Two electrons and a fixed charge of −2 in a trap, lowest ³Pᵉ state: a lower bound from the local energy, built term by term

Electrons 1 and 2 move around a fixed centre of charge −2. Their distances from it are a and b, and from each other u, and ∇ acts on the coordinates of both. A harmonic trap of frequency 2 pulls both towards the centre. E is the lowest level with orbital angular momentum 1 and even parity. In atomic units
  H = −∇²/2 + V, with V = 2/a + 2/b + 1/u + 2a² + 2b².
A large variational calculation gives E ≈ 14.66190 (computed). The task is to prove a lower bound without a basis set.

Use Hylleraas's coordinates s = a + b, t = a − b and u. Let p = ab, and let c = (a² + b² − u²)/(2ab) be the cosine of the angle at the centre. So V = 1/u + 2s/p + s² + t², and the configurations are |t| ≤ u ≤ s. The Cartesian coordinates x₁, y₁, x₂, y₂ are measured from the centre. The lowest state with angular momentum 0 about the z axis is unique and has no nodes beyond those that its symmetry forces, so it is χ times a function of s, t and u that is even in t, where χ = x₁y₂ − y₁x₂. As ∇²χ = 0, ∇²(χf) = χΔf, where Δf = ∇²f + 2∇χ·∇f/χ. Then
  |∇s|² = 2, |∇t|² = 2, |∇u|² = 2, ∇s·∇t = 0, ∇s·∇u = s(1 − c)/u, ∇t·∇u = t(1 + c)/u, Δs = 4s/p, Δt = −4t/p, Δu = 8/u.

The local energy of φ = χ exp(−S) is
  W = Hφ/φ = V + ΔS/2 − |∇S|²/2.
For any state ψ of this form, integration by parts gives ⟨ψ|H − W|ψ⟩ = ∫|∇ψ − ψ∇φ/φ|²/2 ≥ 0, so E ≥ inf W (Barta's inequality). Here S must be finite inside the region. It may have cusps, but no kink across a surface, which would add a delta function to W. W is concave in the coefficients of S, so optimizing them is a convex problem with one constraint for each configuration, and only a few constraints are active. Adding a multiple of f to S changes W at the rate Δf/2 − ∇S·∇f. It can raise the best bound by at most its coefficient times the sum of these rates, weighted by the active constraints' Lagrange multipliers. Limits are for ε → 0⁺. Where W diverges, the constraint is that its leading coefficient is not negative, and the rates are those of that coefficient. The rates use the printed coefficients. Multipliers and optimized values are only computed. The multipliers add up to 1, apart from those where W diverges, and negligible ones are left out. “Proved” means that W ≥ the bound, with its denominators cleared, was verified rigorously for all configurations by Bernstein subdivision. Proved bounds are rounded down, and the gaps and their percentages come from the bounds and E as printed.

Start with S = αs + βu + γ(a² + b²), for which
  W = (4β + 1)/u + 10γ − β² + 2(α + 1)s/p + s² + t² − (α + γa + γb)² − (γa − γb)² − βs(1 − c)(α + γa + γb)/u − βt(1 + c)(γa − γb)/u.
With γ = 1, β = −0.12 and α = −0.4, E ≥ 14.39 is proved, which leaves a gap of 0.27 to the computed E.
At the optimum, the active constraints are:
  (1) s = 2.27, t = 0, u = 1.64 (93° apart as seen from the centre): multiplier 1
  (2) s = 1/ε, t = 0, u = 1/ε (both far away, in line on opposite sides of the centre): ε²W → 1 − γ², multiplier 1
Constraint (1) lies on t = 0, where
  W = −β²(s² − u²)/s² + 8(α + 1)/s + (4β + 1)/u + 10γ + s² − (α + βu/s + γs)².

Each new term comes from a scan of simple ones, with constants sized from the variational wave function. Every candidate in turn is added, with all the coefficients roughly optimized, and one is picked by how much of the gap it closes, with a penalty for a long Δf. The other candidates shown are sampled afterwards, favouring those that gain, but leaving out any that beat it or nearly tie. Pairs of the candidates shown are tried too, though some may be skipped. A pair is kept only if it looks clearly better than those tried that include the term picked and have no tiny coefficient. The search also tries dropping a term that it added earlier, or changing any constant in it. These tries are reported only when they are adopted.

Round 1. About 100 candidates are tried for a term δf, including these:
  f = t²u/s², Δf = 8t²(1 + c)/(s²u) + 4u/s² + 12t²u/s⁴ − 16t²u/(s²p).
  f = ln(5 + a²) + ln(5 + b²), Δf = 10/(5 + a²) − 4a²/(5 + a²)² + 10/(5 + b²) − 4b²/(5 + b²)².
  f = u³/s, Δf = 6u(5 + c)/s + 4u³/s³ − 4u³/(sp).
  f = ln(0.5 + a) + ln(0.5 + b), Δf = 4/(a(0.5 + a)) − 1/(0.5 + a)² + 4/(b(0.5 + b)) − 1/(0.5 + b)².
With all the coefficients optimized again:
  f | rates at (1), (2) | weighted sum | best δ | bound
  t²u/s² | 0.64, 0 | 0.64 | 0.12 | 14.477
  ln(5 + a²) + ln(5 + b²) | 0.17, 0 | 0.17 | 1.1 | 14.594
  u³/s | 2.8, −4 | −1.2 | no gain (meaning under about 1% of what is left to gain)
  ln(0.5 + a) + ln(0.5 + b) | −0.40, 0 | −0.4 | −0.40 | 14.546
Keep ln(5 + a²) + ln(5 + b²), so that S = αs + βu + γ(a² + b²) + δ(ln(5 + a²) + ln(5 + b²)).
With δ = 1.1, γ = 1, β = −0.12 and α = −0.855, E ≥ 14.592 is proved, which leaves a gap of 0.070.
At the optimum, the active constraints are:
  (1) s = 2.77, t = 0, u = 1.64 (73° apart as seen from the centre): multiplier 0.64
  (2) s = 1.7, t = 0.5, u = 1.7 (in line on opposite sides of the centre): multiplier 0.36
  (3) s = 1/ε, t = 0, u = 1/ε (both far away, in line on opposite sides of the centre): ε²W → 1 − γ², multiplier 0.21

Round 2. About 90 candidates are tried for a term ηf, including these:
  f = s²/(2 + s), Δf = 4/(2 + s) + 8s²/(p(2 + s)) − 8s/(2 + s)² − 4s³/(p(2 + s)²) + 4s²/(2 + s)³.
  f = su²/(20 + s² + t²).
  f = t²/s, Δf = 4/s + 4t²/s³ − 12t²/(sp).
  f = u²/(5 + u), Δf = 20/(5 + u) − 16u/(5 + u)² + 4u²/(5 + u)³.
  f = ln(2 + u), Δf = 8/(u(2 + u)) − 2/(2 + u)².
  f = u²/(2 + u), Δf = 20/(2 + u) − 16u/(2 + u)² + 4u²/(2 + u)³.
With all the coefficients optimized again:
  f | rates at (1), (2), (3) | weighted sum | best η | bound
  s²/(2 + s) | −1.31, 2.33, 0 | 0.0004 | no gain
  su²/(20 + s² + t²) | 0.098, 0.68, 0 | 0.31 | 0.12 | 14.616
  t²/s | 0.72, −0.55, 0 | 0.26 | 0.0097 | 14.596
  u²/(5 + u) | 0.12, 0.28, 0 | 0.18 | 0.22 | 14.627
  ln(2 + u) | −0.11, −0.00089, 0 | −0.071 | −0.50 | 14.628
  u²/(2 + u) | 0.089, 0.35, 0 | 0.18 | 0.18 | 14.622
Keep ln(2 + u), so that S = αs + βu + γ(a² + b²) + δ(ln(5 + a²) + ln(5 + b²)) + η ln(2 + u).
With η = −0.5, δ = 1.07, γ = 1, β = 0.013 and α = −0.843, E ≥ 14.626 is proved, which leaves a gap of 0.036.
At the optimum, the active constraints are:
  (1) s = 2.75, t = 0, u = 1.33 (58° apart as seen from the centre): multiplier 0.45
  (2) s = 2.66, t = 0, u = 2.66 (in line on opposite sides of the centre): multiplier 0.32
  (3) s = 1.3, t = 0, u = 1.3 (in line on opposite sides of the centre): multiplier 0.23
  (4) s = 1/ε, t = 0, u = 1/ε (both far away, in line on opposite sides of the centre): ε²W → 1 − γ², multiplier 0.2
Constraint (2) lies on s = u, t = 0, where
  W = (8α + 4β + 9)/u + 10γ + u² + 4η/(u(2 + u)) − η/(2 + u)² + 10δ/(5 + 0.25u²) − δu²/(5 + 0.25u²)² − (α + β + γu + η/(2 + u) + δu/(5 + 0.25u²))².

Round 3. About 90 candidates are tried for a term ζf, including these:
  f = ln(20 + s² + t²), Δf = 32(25 + s² + t²)/(20 + s² + t²)².
  f = ln(1 + s), Δf = 4s/(p(1 + s)) − 2/(1 + s)².
  f = t²/(2 + u)², Δf = 4/(2 + u)² − 8t²/(p(2 + u)²) − 8t²(3 + c)/(u(2 + u)³) + 12t²/(2 + u)⁴.
  f = s², Δf = 4 + 8s²/p.
  f = t²/(0.5 + u)², Δf = 4/(0.5 + u)² − 8t²/(p(0.5 + u)²) − 8t²(3 + c)/(u(0.5 + u)³) + 12t²/(0.5 + u)⁴.
  f = t²u/s².
With all the coefficients optimized again:
  f | rates at (1), (2), (3), (4) | weighted sum | best ζ | bound
  ln(20 + s² + t²) | −0.22, −0.14, 0.77, 0 | 0.033 | 0.22 | 14.635
  ln(1 + s) | −0.50, −0.42, 2.0, 0 | 0.10 | 0.042 | 14.631
  t²/(2 + u)² | 0.18, 0.092, 0.18, 0 | 0.15 | 0.12 | 14.637
  s² | −6.9, −4.8, 15, −4 | −2.0 | no gain
  t²/(0.5 + u)² | 0.60, 0.20, 0.62, 0 | 0.48 | 0.015 | 14.634
  t²u/s² | 0.35, 0.75, 1.5, 0 | 0.74 | 0.0041 | 14.631
Keep t²/(2 + u)², so that S = αs + βu + γ(a² + b²) + δ(ln(5 + a²) + ln(5 + b²)) + η ln(2 + u) + ζt²/(2 + u)².
With ζ = 0.12, η = −0.51, δ = 1.02, γ = 1, β = 0.012 and α = −0.821, E ≥ 14.636 is proved, which leaves a gap of 0.026.
At the optimum, the active constraints are:
  (1) s = 2.08, t = 0.74, u = 2.08 (in line on opposite sides of the centre): multiplier 0.48
  (2) s = 2.7, t = 0, u = 1.22 (54° apart as seen from the centre): multiplier 0.37
  (3) s = 2.6, t = 0, u = 2.6 (in line on opposite sides of the centre): multiplier 0.11
  (4) s = 2.72, t = 0.57, u = 0.57 (in line on the same side of the centre): multiplier 0.04
  (5) s = 1/ε, t = 0, u = 1/ε (both far away, in line on opposite sides of the centre): ε²W → 1 − γ², multiplier 0.19

Round 4. About 80 candidates are tried for a term κf, including these:
  f = su²/(20 + s² + t²).
  f = t²u/s².
  f = u²/(2 + s)², Δf = 20/(2 + s)² − 8s(1 − c)/(2 + s)³ − 8su²/(p(2 + s)³) + 12u²/(2 + s)⁴.
  f = u²/(s + u), Δf = 4(5s² − 4su − 3t²)/((s + u)(s² − t²)).
  f = u²/s, Δf = 4(4 + c)/s + 4u²/s³ − 4u²/(sp).
  f = t⁴/(1 + s)³, Δf = 24t²/(1 + s)³ − 16t⁴/(p(1 + s)³) − 12st⁴/(p(1 + s)⁴) + 24t⁴/(1 + s)⁵.
With all the coefficients optimized again:
  f | rates at (1), (2), (3), (4), (5) | weighted sum | best κ | bound
  su²/(20 + s² + t²) | 0.17, 0.53, −1.2, 0.86, 0 | 0.18 | 0.026 | 14.6399
  t²u/s² | −1.7, 0.33, 0.77, 0.65, 0 | −0.58 | −0.0069 | 14.6403
  u²/(2 + s)² | −0.47, 0.28, −0.52, 0.42, 0 | −0.16 | −0.058 | 14.6432
  u²/(s + u) | −1.1, 1.1, −1.7, 2.4, 0 | −0.21 | −0.035 | 14.6427
  u²/s | −3.5, 2.3, −4.2, 3.4, 0 | −1.2 | −0.0076 | 14.6429
  t⁴/(1 + s)³ | 0.044, 0, 0, 0.058, 0 | 0.023 | 0.026 | 14.6375
Keep u²/(2 + s)², so that S = αs + βu + γ(a² + b²) + δ(ln(5 + a²) + ln(5 + b²)) + η ln(2 + u) + ζt²/(2 + u)² + κu²/(2 + s)².
With κ = −0.06, ζ = 0.09, η = −0.58, δ = 1.05, γ = 1, β = 0.0404 and α = −0.839, E ≥ 14.6425 is proved, which leaves a gap of 0.019.

So far, S = −0.839s + 0.0404u + a² + b² + 1.05(ln(5 + a²) + ln(5 + b²)) − 0.58 ln(2 + u) + 0.09t²/(2 + u)² − 0.06u²/(2 + s)²
gives E ≥ 14.6425. The gap is 7.1% of the first one. Optimized, all the terms give 14.6432, and leaving out one that was added earlier would give:
  without ln(5 + a²) + ln(5 + b²): 14.523
  without ln(2 + u): 14.601
  without t²/(2 + u)²: 14.630

The search went further. Those steps are left out, as each gained little or was not proved, but they did lead to a better bound. The best one proved is E ≥ 14.6444, which leaves a gap of 0.018, and comes from
  S = −0.835s + 0.051u + a² + b² + 1.04(ln(5 + a²) + ln(5 + b²)) − 0.6 ln(2 + u) + 0.04t²/(2 + u)² − 0.09u²/(2 + s)² + 0.06st²/(20 + s² + t²).